The one-dimensional soft-Coulomb model of [He–H–H]⁺

Three electrons on a continuous line repel by w(r) = 1/√(r² + 1), in atomic units. Fixed nuclei of charges 2, 1 and 1 at x = −3.5, 0.5 and 3.5 attract each with v(x) = −2/√((x + 3.5)² + 1) − 1/√((x − 0.5)² + 1) − 1/√((x − 3.5)² + 1). E is the lowest doublet, and E′ the lowest quartet. Nuclear repulsion is not included.

Bounds, including those on v, orbital energies and Onsager's cost, are rounded outwards (lower ones down, upper ones up). Gaps and the percentage recovered come from the printed numbers.

Cutting the line at ±13 with Neumann conditions can only lower E, and v ≥ −0.344 outside. With one, two or three electrons out there, their repulsion dropped and the rest bounded as below, the energy is at least −3.199 − 0.344 = −3.543, −1.890 − 2 × 0.344 = −2.578 or −3 × 0.344 = −1.032. So a lower bound for |x| < 13 holds on the whole line, up to −3.543.

At the nuclei, v(−3.5) = −2 − 1/√17 − 1/√50 = −2.384, v(0.5) = −2/√17 − 1 − 1/√10 = −1.801 and v(3.5) = −2/√50 − 1/√10 − 1 = −1.599. Inside the cuts, orbitals 1 to 5 have energies of at least −1.890, −1.538, −1.291, −1.098, −0.823. Dropping w gives E ≥ −2 × 1.890 − 1.538 = −5.318.

Onsager: w is positive definite, so the three electrons with countercharges 1.3, 0.7 and 0.5 at −3.5, 0.5 and 3.5 have energy ≥ 0, self-terms included. In place of their repulsion, v becomes −0.7/√((x + 3.5)² + 1) − 0.3/√((x − 0.5)² + 1) − 0.5/√((x − 3.5)² + 1), at a cost of ½(3 + 1.3² + 0.7² + 0.5²)w(0) + 0.35w(3) + 0.91w(4) + 0.65w(7) ≤ 3.139. The new levels inside the cuts give E ≥ −2 × 0.611 − 0.529 − 3.139 = −4.890, recovering 37% of w's effect (about 1.17).

A preliminary trial state gives E ≤ −4.14. Bazley's inequality w ≥ P[P(w + c)⁻¹P]⁻¹P − c holds for any projection P and shift c > 0. If P keeps the orbital products with energy under the cutoff −4.14 + 3c, all others stay at or above −4.14, and a finite matrix gives the bound. Projected singly, the pairs in the orbitals (1,1,2), even or odd under exchange, would trade means for harmonic means:
pair | number | ⟨w⟩ | 1/⟨1/(w + 0.02)⟩ − 0.02
(1,1) even | 1 | 0.737 | 0.659
(1,2) odd | 1.5 | 0.299 − 0.026 ≈ 0.273 | 0.239
(1,2) even | 0.5 | 0.299 + 0.026 ≈ 0.325 | 0.254
First order is about −5.318 + 0.737 + 1.5 × 0.273 + 0.5 × 0.325 ≈ −4.009. The cutoff −4.08 keeps 22 doublets and gives −4.174. The best trial state's main configurations in the first eight orbitals have these uncertified weights.
orbitals | energy | in that matrix's lowest state | in the best trial state
(1,1,2) | −2 × 1.890 − 1.538 = −5.318 | 0.7021 | 0.6767
(1,1,3) | −2 × 1.890 − 1.291 = −5.071 | 0.2574 | 0.2548
(1,1,4) | −2 × 1.890 − 1.098 = −4.878 | 0.0174 | 0.0180
(1,2,4) | −1.890 − 1.538 − 1.098 = −4.526 | 0.0105 | 0.0125
(1,2,3) | −1.890 − 1.538 − 1.291 = −4.719 | 0.0038 | 0.0076
(1,2,5) | −1.890 − 1.538 − 0.823 = −4.251 | 0.0031 | 0.0059
(1,2,2) | −1.890 − 2 × 1.538 = −4.966 | 0.0012 | 0.0040
all others | – | 0.0045 | 0.0205

Rayleigh–Ritz with walls at ±13 gives upper bounds, and gaps are relative to w's effect, 1.17.
c | cutoff | Neumann states | lower | upper | gap | time
0.02 | −4.08 | 22 | −4.174 | −4.132 | 3.6% | 50 ms
0.2 | −3.54 | 59 | −4.158 | −4.144 | 1.2% | 30 ms
0.5 | −2.64 | 215 | −4.1519 | −4.1482 | 0.32% | 0.10 s
1 | −1.14 | 847 | −4.14995 | −4.14907 | 0.075% | 0.50 s
So −4.14995 ≤ E ≤ −4.14907. The trial state has ⟨Σw⟩ ≈ 1.05 and largest natural occupations 1.969, 0.998, 0.024, 0.006, with 1.85, 0.55 and 0.60 electrons nearest to x = −3.5, 0.5 and 3.5.

The same method encloses the other state.
state | bound without w (inside the cuts) | main orbitals and weight | lower | upper | minus E
lowest quartet | −4.719 | (1,2,3), 85% | −3.912520 | −3.912490 | [0.236550, 0.237460]

Moving the three nuclei gives:
spacings | nuclear repulsion | that plus E | E′ − E
3, 2 | w(2) + 2w(3) + 2w(5) = 1.4719 | [−3.11571, −3.11489] | [0.35637, 0.35782]
3.5, 2.5 | w(2.5) + 2w(3.5) + 2w(6) = 1.2496 | [−3.0969, −3.0949] | [0.28536, 0.28767]
4, 3 | w(3) + 2w(4) + 2w(7) = 1.084142 | [−3.06581, −3.06492] | [0.236550, 0.237460]
4.5, 3.5 | w(3.5) + 2w(4.5) + 2w(8) = 0.9567 | [−3.0349, −3.0327] | [0.19926, 0.20150]
5.5, 4.5 | w(4.5) + 2w(5.5) + 2w(10) = 0.7737 | [−2.9820, −2.9796] | [0.14785, 0.15024]
The total rises at each step outwards.